Weighted clusters for the spin-1 Heisenberg model on the pendant-spin kagome lattice, J = (1, 1)

Spins 1 sit on the infinite kagome lattice with one extra site hanging from every site. Its 2D cell has six sites (A1 to A3, B1 to B3), and A2(0,1) is A2 shifted by (0,1) cells. Each cell's nine bonds form two symmetry classes:
class 1, J₁ = 1: A1–A2, A1–A2(0,1), A1–A3, A1–A3(−1,1), A2–A3, A2–A3(−1,0) (making a connected net)
class 2, J₂ = 1: A1–B1, A2–B3, A3–B2 (to the pendant sites, making dimers)
H = Σ J Sᵢ·Sⱼ counts each bond once, with ħ = 1. Bound the ground-state energy per site, e.

Bounds are rounded outwards (lower ones down, upper ones up). Unless stated otherwise, gaps and percentages come from the printed numbers.

Let c₁, c₂ be the means of ⟨S·S⟩ over each class. Then e = c₁ + 0.5 c₂. Adding angular momenta shows 2c₁ + c₂ ≥ −4 on a three-arm star (A1, A2, A3, B1). Multiplying by 0.5 gives e ≥ −2.0000.

Any state bounds e from above. These repeat a unit along the given cell vectors, perhaps with commuting or disjoint gates on top, so that interval arithmetic can evaluate them on the infinite lattice.
optimized unit | repeated by | e ≤
six unentangled spins | (1,0) (0,1) | −1 + 10⁻⁶
six spins with 9 commuting gates exp(−iθSᶻSᶻ), one a bond, in local axes | (1,0) (0,1) | −1.2332
one 10-site and one 8-site cluster | (1,0) (1,−3) | −1.2515
one 10-site and one 8-site cluster joined by three 3-site gates | (1,0) (1,−3) | −1.3001

For Anderson's cluster bound, spread one cell's total couplings, 6 for c₁ and 3 for c₂, over the matching terms in a cluster, to make an operator W. Averaged over its symmetry copies, ⟨W⟩ = 6e in the ground state, so e ≥ λ/6 for its lowest eigenvalue λ. The weights can be tuned, and other terms added with weights that cancel over equivalent places, since neither changes that average. These are six of 31 clusters tried with tuned weights, each the best trade-off of bound and simplicity in its size range, except V, picked as a weaker contrast:
I, a class-1 triangle with one of its nine neighbours: A1, A2, A3, B3
II, a class-1 triangle with two of its nine neighbours: A1, A2, A3, B1, B2
III, A1 with its five neighbours and one further site: A1, A2, A3, A2(0,1), A3(−1,1), B1, B2(−1,1)
IV, A1 with its five neighbours and two further sites: A1, A2, A3, A2(0,1), A3(−1,1), B1, B2(−1,1), B2
V, a class-1 bond with four of its seven neighbours and two further sites: A1, A2, B1, B3, A3(−1,0), A3(−1,1), A1(−1,0), A2(−1,1)
VI, A1 with its five neighbours and four further sites: A1, B1, A2, A3, A2(0,1), A3(−1,1), B2, B3, B3(0,1), B2(−1,1)

The table has certified lower bounds on e, with the number of free weights in brackets. The gap is from a row's best bound to the best trial state's energy, relative to that energy's magnitude, 1.3001.
cluster | sites | bonds by class | equal weights | tuned weights | added pair terms | added four-site terms | gap | seconds
I | 4 | 3+1 | −1.6667 | −1.5528 (1) | −1.5182 (2) | none free | 17% | <0.1
II | 5 | 3+2 | −1.5399 | −1.5181 (1) | −1.5142 (4) | −1.5142 (5) | 16% | 0.1
III | 7 | 6+2 | −1.5365 | −1.4372 (6) | −1.4166 (26) | −1.4043 (62) | 8.0% | 1
IV | 8 | 6+3 | −1.4888 | −1.4283 (3) | −1.4135 (14) | −1.4022 (30) | 7.9% | 1
V | 8 | 6+2 | −2.0831 | −1.9725 (3) | −1.9561 (16) | −1.9558 (63) | 50% | 3
VI | 10 | 6+5 | −1.4664 | −1.4238 (2) | −1.4074 (10) | not run | 8.3% | 7
On IV, tuned weights close 32% of the gap from −1.4888, added pair terms 7.8% and added four-site terms 6.0%. The 7 sites of III beat the 8 of V by 0.5515.

Number the sites of IV from 1 to 8. Each row's terms share its weight evenly.
for | terms | equal weight | mean in a ground state of that W | tuned weight
c₁ | 1–2, 1–4 | 2 | −0.899 | 2.2
c₁ | 1–3, 1–5 | 2 | −0.140 | 2.5
c₁ | 2–3, 4–5 | 2 | −0.933 | 1.3
c₂ | 1–6 | 1 | −1.534 | 2.5
c₂ | 3–8, 5–7 | 2 | −1.727 | 0.5
Equal weights let c₁ be −0.933 on 2–3 but −0.140 on the equivalent 1–3. Tuning gives these two terms the weights 0.65 and 1.3, and both means become −0.616 in a mixture of the tuned W's lowest states. For total Sᶻ = 0, 1, 2, 3, 4, W's lowest levels are −8.5716, −8.5716, −8.5716, −8.4025, −8.1333, and no other sector goes below the least of them. With these rounded weights, interval Cholesky factorization proves W ≥ −8.5716, so e ≥ −1.4286. The table's −1.4283 comes from a separate certificate, with the weights tuned to seven decimals.

That optimum still tells apart operators that the lattice makes equivalent. Added terms equalize the sets (a), (b) and (c) in turn, each the best of up to four tried, using six of the eleven further free weights.
set | added terms | mean just before its turn | weight
(a) | S·S on 1–7, 1–8 | 0.460 | −1.32
(a) | S·S on 2–6, 4–6 | 0.526 | 1.12
(a) | S·S on 2–8, 4–7 | 0.488 | −0.96
(a) | S·S on 3–6, 5–6 | 0.518 | 1.16
(b) | (S·S)² on 1–2, 1–4 | 1.625 | −0.03
(b) | (S·S)² on 1–3, 1–5 | 1.639 | 0.18
(b) | (S·S)² on 2–3, 4–5 | 1.517 | −0.15
(c) | (S·S)² on 1–6 | 3.080 | −0.13
(c) | (S·S)² on 3–8, 5–7 | 3.116 | 0.13
The five earlier weights are now 3.12, 2.42, 0.46, 2.4, 0.6. With this rounding, W ≥ −8.4865, so e ≥ −1.4145, a gain of 0.0141. With unrounded weights, the three steps bring 86%, 11% and 3% of the gain. The table's −1.4135 comes from a separate certificate, with all 14 free weights tuned to seven decimals.

The best lower bound is the table's entry for IV with added four-site terms, whose certificate isn't printed. So −1.4022 ≤ e ≤ −1.3001, which is 0.3001 to 0.4022 below the unentangled state's −1.
uncertified mean | optimum of cluster IV | best trial state | difference × coefficient in e
c₁ | −0.5750 | −0.5031 | 0.0719
c₂ | −1.6541 | −1.5941 | 0.0300
The last column adds up to 0.1019, which differs from cluster IV's gap of 0.1021 owing to rounding.

Retuning cluster IV, without added terms, at other values of J₂ gives these bounds, beside its uncertified means:
J₂ | e ≥ | c₁ | c₂
0.25 | −0.9028 | −0.77 | −1.03
0.5 | −1.0519 | −0.72 | −1.34
0.75 | −1.2314 | −0.66 | −1.52
1.25 | −1.6363 | −0.57 | −1.70
1.5 | −1.8520 | −0.54 | −1.75
2 | −2.2984 | −0.48 | −1.82
Used as a trial state at another J₂, the original ground state has energy e + (0.5 c₂)(J₂ − 1), which can't be below that row's bound. Since e ≤ −1.3001, J₂ = 2 gives c₂ ≥ (−2.2984 + 1.3001)/0.5 ≥ −1.997 and J₂ = 0.25 gives c₂ ≤ (−0.9028 + 1.3001)/(−0.375) ≤ −1.059.